Anisotropic two-photon Rabi model: lowest level of a sector

A doublet (σz = ±1, σ₊ = σ₋† = |↑⟩⟨↓|) couples to an untruncated oscillator a. In units of a's quantum,
H = a†a + σz + 0.1(a²σ₊ + a†²σ₋) + 0.25(a†²σ₊ + a²σ₋).
Enclose the lowest energy E among the states that H connects to |0,↓⟩ (no quanta).

Bounds and percentage ranges are rounded outwards (lower ends down, upper ends up). Gaps, misses and percentage errors come from the printed numbers.

a²σ₊ annihilates |0,↓⟩, and a†²σ₊ and a†²σ₋ alternately generate |0,↓⟩, |2,↑⟩, |4,↓⟩, |6,↑⟩, |8,↓⟩, …. In this chain d(n) = ⟨n|H|n⟩ and β(n) = ⟨n−1|H|n⟩², counting sites from 0.
|4j,↓⟩: d(2j) = 4j − 1, β(2j) = 0.01(4j)(4j−1).
|4j+2,↑⟩: d(2j+1) = (4j+2) + 1 = 4j + 3, β(2j+1) = 0.0625(4j+2)(4j+1).
Thus d = −1, 3, 3, 7, 7, 11, 11, 15, … and β = 0, 0.125, 0.12, 1.875, 0.56, 5.625, 1.32, 11.375, ….

For any weight q > 0, a link can lower the energy by at most qψ(n)² + (β/q)ψ(n−1)², by a completed square. So H ≥ diag R, with R(n) = d(n) − q(n) − β(n+1)/q(n+1) and q(0) = 0. The weights q(2j) = 0.625(4j) and q(2j+1) = 0.625(4j+2) give
R(2j) = 4j − 1 − 0.625(4j) − 0.1(4j+1) = 1.1j − 1.1,
R(2j+1) = 4j + 3 − 0.625(4j+2) − 0.016(4j+3) = 1.436j + 1.702.
So R = −1.1, 1.702, 0, 3.138, 1.1, … and E ≥ R(0) = −1.1.

Now keep sites 0 to 3 exact. Beyond site 3, R(n) ≥ R(4) = 1.1 ≥ x = −1.0314, so there the pivots of H − x, eliminated inwards by p(n) = d(n) − x − β(n+1)/p(n+1), are at least q(n). From q(4) = 5, rounding down:
p(3): 8.0314 − 0.56/5 → 7.9194
p(2): 4.0314 − 1.875/7.9194 → 3.7946
p(1): 4.0314 − 0.12/3.7946 → 3.9997
p(0): 0.0314 − 0.125/3.9997 → 0.0001
All are positive, so E ≥ −1.0314. The state ψ = (100, −9, 1) has Σψ² = 10082 and Σdψ² = −10000 + 243 + 3 = −9754, and the links subtract 2(900√0.125 + 9√0.12) ≥ 642.6, so ⟨H⟩ ≤ (−9754 − 642.6)/10082 ≤ −1.0312.

The coupling lowers the level by S = d(0) − E ≈ 0.0313. Each row is a separate certificate, whose pivots keep more digits than the worked ones.
last site kept | lower (pivots) | upper (chain cut there) | gap/S | time
1 | −1.03139 | −1.03100 | 0.012 | 3 ms
2 | −1.031272 | −1.031238 | 0.0011 | 3 ms
3 | −1.03125291 | −1.03125269 | 7.0e-6 | 3 ms
4 | −1.031252842 | −1.031252824 | 5.8e-7 | 4 ms

The bound −1.1 misses by 220% of S, of which 32% is ⟨R⟩ − R(0) and 68% the dropped squares. Uncertified, ⟨a†a⟩ ≈ 0.0158 and ⟨σz⟩ ≈ −0.984.

Second-order perturbation theory about site 0 gives −1 − 0.125/4 ≈ −1.0312500, which is too high by 0.0090% to 0.0091% of S. Fourth order adds (0.125/4²)(0.125/4 − 0.12/4) ≈ 0.0000098, and the sum, −1.0312402, is too high by 0.040% of S. Without the odd links (rotating-wave approximation) the lowest level is the unpaired |0,↓⟩, at −1, which is too high by 100% of S.

With the couplings scaled by λ, new round weights, and the miss and S taken from each row's upper bound:
λ | bound from the least R | E | its miss/S
0.25 | −1.00625 | [−1.00196, −1.00195] | 221%
0.5 | −1.02500 | [−1.00782, −1.00781] | 220%
1.5 | −1.1875 | [−1.0705, −1.0704] | 166%
2 | −1.313 | [−1.126, −1.125] | 150%